Closed-walk bounds for the Γ-matrix Kitaev model on a modulated diamond lattice, K = (3, 2, 1, 1)

Spins 3/2, each with five anticommuting Hermitian matrices Γ that square to 1, sit on an infinite diamond lattice with a periodic pattern of couplings. Its 3D cell has eight sites (A1 to A4, B1 to B4), and A4(1,0,0) is A4 shifted by (1,0,0) cells. Each cell's 16 bonds form four symmetry classes:
class 1, K₁ = 3: A1–B1, A2–B3, A3–B4, A4–B2 (making dimers)
class 2, K₂ = 2: A1–A2, A1–A4(1,0,0), A2–A3(0,−1,1), A3–A4(1,1,0) (making chains)
class 3, K₃ = 1: A1–B4(0,0,1), A2–B2(0,0,1), A3–B1, A4–B3 (making dimers)
class 4, K₄ = 1: B1–B2, B1–B3(0,1,0), B2–B4(−1,0,0), B3–B4(−1,−1,1) (making chains)
A site uses a different Γ for each of its bonds in H = Σ K ΓᵢΓⱼ. Bound the ground-state energy per site, e, without assuming a flux sector.

Bounds are rounded outwards (lower ones down, upper ones up), and any percentage after “over” down. Gaps come from the printed bounds.

Kitaev's mapping turns H into free Majorana fermions with conserved bond signs uᵢⱼ = −uⱼᵢ = ±1. For the best signs, e = −⟨|ε|⟩/2, averaged over the eigenvalues ε of Mᵢⱼ = iKuᵢⱼ. Row sums show |ε| ≤ 8. The moments μₙ = ⟨εⁿ⟩ count closed walks, and odd loops cancel against their reverses. Let w₁, w₂, w₃, w₄ be the mean product of iu around these loops, from −1 (π flux) to 1:
w₁: A1–A2–B3–A4–B2–B1, four hexagons a cell
w₂: A1–B1–B2–A2(0,0,−1)–A3(0,−1,0)–A4(1,0,0), four hexagons a cell
w₃: A1–A2–B2(0,0,1)–B4(−1,0,1)–B3(0,1,0)–B1, four hexagons a cell
w₄: A1–A2–B2(0,0,1)–B1(0,0,1)–A3(0,0,1)–B4(0,0,1), four hexagons a cell
With ΣK² = 18 at A1 and 12 at B1,
  μ₂ = 15
  μ₄ = 369
  μ₆ = 10770 + 324w₁ + 144w₂ + 36w₃ + 36w₄
  μ₈ = 340377 + 24624w₁ + 14016w₂ + 3216w₃ + 3504w₄ + 2376v
where −1 ≤ v ≤ 1 averages the 24 further loops a cell that 8 steps can trace.

Cauchy–Schwarz gives e ≥ −√μ₂/2 ≥ −1.9365. An even polynomial that touches t = |ε| from above at 3 and 6 uses more:
  32076 + 6075t² − 108t⁴ + t⁶ − 26244t = (t − 3)²(t − 6)²(99 + 18t + t²) ≥ 0.
Averaging gives 26244⟨|ε|⟩ ≤ 94119 + 324w₁ + 144w₂ + 36w₃ + 36w₄, which is at most 94659, at w₁ = 1, w₂ = 1, w₃ = 1 and w₄ = 1. So e ≥ −31553/17496 > −1.8035.

For a trial sector, take u = 1 along each bond as listed, but −1 on A1–A4(1,0,0), A2–A3(0,−1,1) and A3–A4(1,1,0), repeated in every cell. Then w₁ = 1, w₂ = 1, w₃ = 1 and w₄ = 1, and this sector has μ₄ = 369 and μ₆ = 11310. Hölder's inequality gives e ≤ −√(μ₂³/μ₄)/2 ≤ −1.5121, and polynomials under |ε| of degree 8, 12 and 32 give −1.6829, −1.7400 and −1.7734. An uncertified band sum is −1.7744.

Any even polynomial above |ε| on [0, 8] bounds e from below once every loop is given its worst flux. A linear program picks one of each degree, and Sturm's theorem checks it. The last two columns describe the uncertified optimum, and like the gap they use the loop relations.
degree | loop types | e ≥ | with loop relations | relative gap to −1.7734 | touches at t | w₁, w₂, w₃, w₄
2 | 0 | −1.9365 | −1.9365 | 9.2% | 3.9 | –
4 | 0 | −1.8646 | −1.8646 | 5.1% | 3.5, 8.0 | –
6 | 4 | −1.8001 | −1.8001 | 1.5% | 2.7, 5.8 | 1, 1, 1, 1
8 | 10 | −1.7937 | −1.7915 | 1.0% | 2.5, 5.5, 8.0 | 1, 1, 1, 1
10 | 58 | −1.7851 | −1.7813 | 0.45% | 2.2, 4.6, 6.4 | 1, 1, 1, 1
12 | 270 | −1.7846 | −1.7796 | 0.35% | 2.1, 4.4, 6.2, 8.0 | 1, 1, 1, 1
The 7344 loop relations at degree 12 are among the linear inequalities that follow when two loops' signs fix that of a third.

The best lower bound is the table's entry for degree 12 with loop relations, from a separate polynomial that isn't printed. So −1.7796 ≤ e ≤ −1.7734. At degree 12 with the loop relations, w₁ ≤ 0.63 would force e ≥ −1.7732, so over 81% of those hexagons have zero flux. The 0.0062 between the bounds is too wide for this energy argument to fix the sign of w₂ or w₃. Only w₁, w₂ and w₃ were tested in this way.